The first electron miniband of a nonpolar ZnO/MgZnO superlattice with seven layers in 8.2 nm

At zero in-plane momentum, an electron's envelope u(z) has H = −(d/dz) p (d/dz) + V, with p = (38.1/m) meV nm² for a relative mass m. These model layers repeat without end:

layer | material | d (nm) | V (meV) | m
1 | Mg0.3Zn0.7O | 1 | 420 | 0.3
2 | ZnO | 1.5 | 0 | 0.24
3 | Mg0.3Zn0.7O | 0.8 | 420 | 0.3
4 | ZnO | 1.5 | 0 | 0.24
5 | Mg0.3Zn0.7O | 1.2 | 420 | 0.3
6 | ZnO | 1.2 | 0 | 0.24
7 | Mg0.1Zn0.9O | 1 | 140 | 0.26

Enclose miniband 1 for all Bloch vectors, in meV.

All bounds are rounded outwards (lower ones down, upper ones up). Widths, gaps and percentages come from the printed bounds.

A free (Neumann) cut lets u jump, so it can only lower the levels. A hard (Dirichlet) one forces u = 0, and can only raise them. Neither leaves any dependence on the Bloch vector. Cutting all seven interfaces leaves boxes with levels V + p(jπ/d)², from j = 0 if free and j = 1 if hard. Here p ≈ 127.0, 158.75, 127.0, 158.75, 127.0, 158.75, 146.5 and pπ²/d² ≈ 1253, 696.4, 1958, 696.4, 870.4, 1088, 1446. Rounded outwards, the free levels start 0, 0 and the hard ones 697, 697.

Cutting through the middles of layers 1, 3 and 5 leaves three wells.

between layers | lowest free levels ≥ | lowest hard levels ≤
1 and 3 | 127.8, 537.3 | 269.3
3 and 5 | 132.8 | 257.5
5 and 1 | 141.6 | 196.5, 657.2

Sorted, these put miniband 1 in [127.8, 196.5] and miniband 2 above 132.8, which doesn't separate them.

Each level is certified by a count. A layer's solution with end values u and w gives ⟨H − E⟩ = a(u² + w²) − 2buw, where q = √(|E − V|/p), a = pq cot qd and b = pq/sin qd (hyperbolic if E < V). Adding these forms gives an exact Schur complement, a cyclic matrix in which neighbouring interfaces couple by −b (the last by +b if u is antiperiodic). So the levels below E number Σ ⌊qd/π⌋, over layers with E > V, plus that matrix's negative pivots (Wittrick–Williams).

By Floquet theory the bottom of miniband 1 is the first periodic level. At E = 134.9, with p and q unrounded in the later columns:

layer | E − V | q | qd | a | b
1 | −285.1 | 1.4983 | 1.498 | 210.30 | 89.53
2 | 134.9 | 0.9218 | 1.383 | 27.85 | 148.97
3 | −285.1 | 1.4983 | 1.199 | 228.37 | 126.27
4 | 134.9 | 0.9218 | 1.383 | 27.85 | 148.97
5 | −285.1 | 1.4983 | 1.798 | 201.02 | 64.81
6 | 134.9 | 0.9218 | 1.106 | 73.35 | 163.69
7 | −5.1 | 0.1866 | 0.187 | 148.23 | 145.69

From the interface before layer 1, the diagonal is 358.53, 238.15, 256.22, 256.22, 228.87, 274.37, 221.58 and the corner entry −145.69. These rounded entries have pivots 359, 216, 153, 152, 83.1, 224, 0.52, of the same signs as the exact ones, so the count is 0 + 0 = 0 and the bottom is above 134.9.

The top of miniband 1 is the first antiperiodic level. At E = 147.1:

layer | E − V | q | qd | a | b
1 | −272.9 | 1.4659 | 1.466 | 207.131 | 90.802
2 | 147.1 | 0.9626 | 1.444 | 19.494 | 154.052
3 | −272.9 | 1.4659 | 1.173 | 225.620 | 127.459
4 | 147.1 | 0.9626 | 1.444 | 19.494 | 154.052
5 | −272.9 | 1.4659 | 1.759 | 197.546 | 66.078
6 | 147.1 | 0.9626 | 1.155 | 67.450 | 167.038
7 | 7.1 | 0.2201 | 0.220 | 144.164 | 147.729

From the interface before layer 1, the diagonal is 351.295, 226.625, 245.114, 245.114, 217.040, 264.996, 211.614 and the corner entry 147.729. These rounded entries have pivots 351, 203, 128, 118, 16.7, 4.3, −43.2, of the same signs as the exact ones, so the count is 0 + 1 = 1 and the top is below 147.1.

Bisecting on the same count gives the levels for each choice of cut:

cut at | bottom ≥ | top ≤ | excess over the last row's width | time
every interface | 0 | 697 | 5679% | –
every barrier | 127.8 | 196.5 | 470% | 0.2 s
middle of layer 1 only | 132.6 | 149.3 | 38% | 0.1 s on average
middle of layer 2 only | 131.9 | 154.0 | 83% | –
middle of layer 3 only | 134.9 | 156.1 | 76% | –
middle of layer 4 only | 132.4 | 155.8 | 94% | –
middle of layer 5 only | 134.8 | 150.2 | 28% | –
middle of layer 6 only | 124.6 | 147.4 | 89% | –
middle of layer 7 only | 114.4 | 147.1 | 171% | –
no cut | 134.97 | 147.03 | – | 93 ms

The free cut in layer 1 loses about 2.4 at the bottom. Adding γu² just after it and subtracting γu² just before it changes nothing in the uncut crystal, but makes the bound 134.33 at γ = 23, 134.97 at γ = 47 and 131.00 at γ = 94 meV nm. These γ are chosen from the uncut crystal's edge state, as about half, once and twice its p(du/dz)/u ≈ 46.8 there.

With no cut, the bottom is also at most 134.98 and the top at least 147.02, so the width lies in [12.04, 12.06]. Miniband 2 starts in [156.27, 156.28], so the gap above lies in [9.24, 9.26].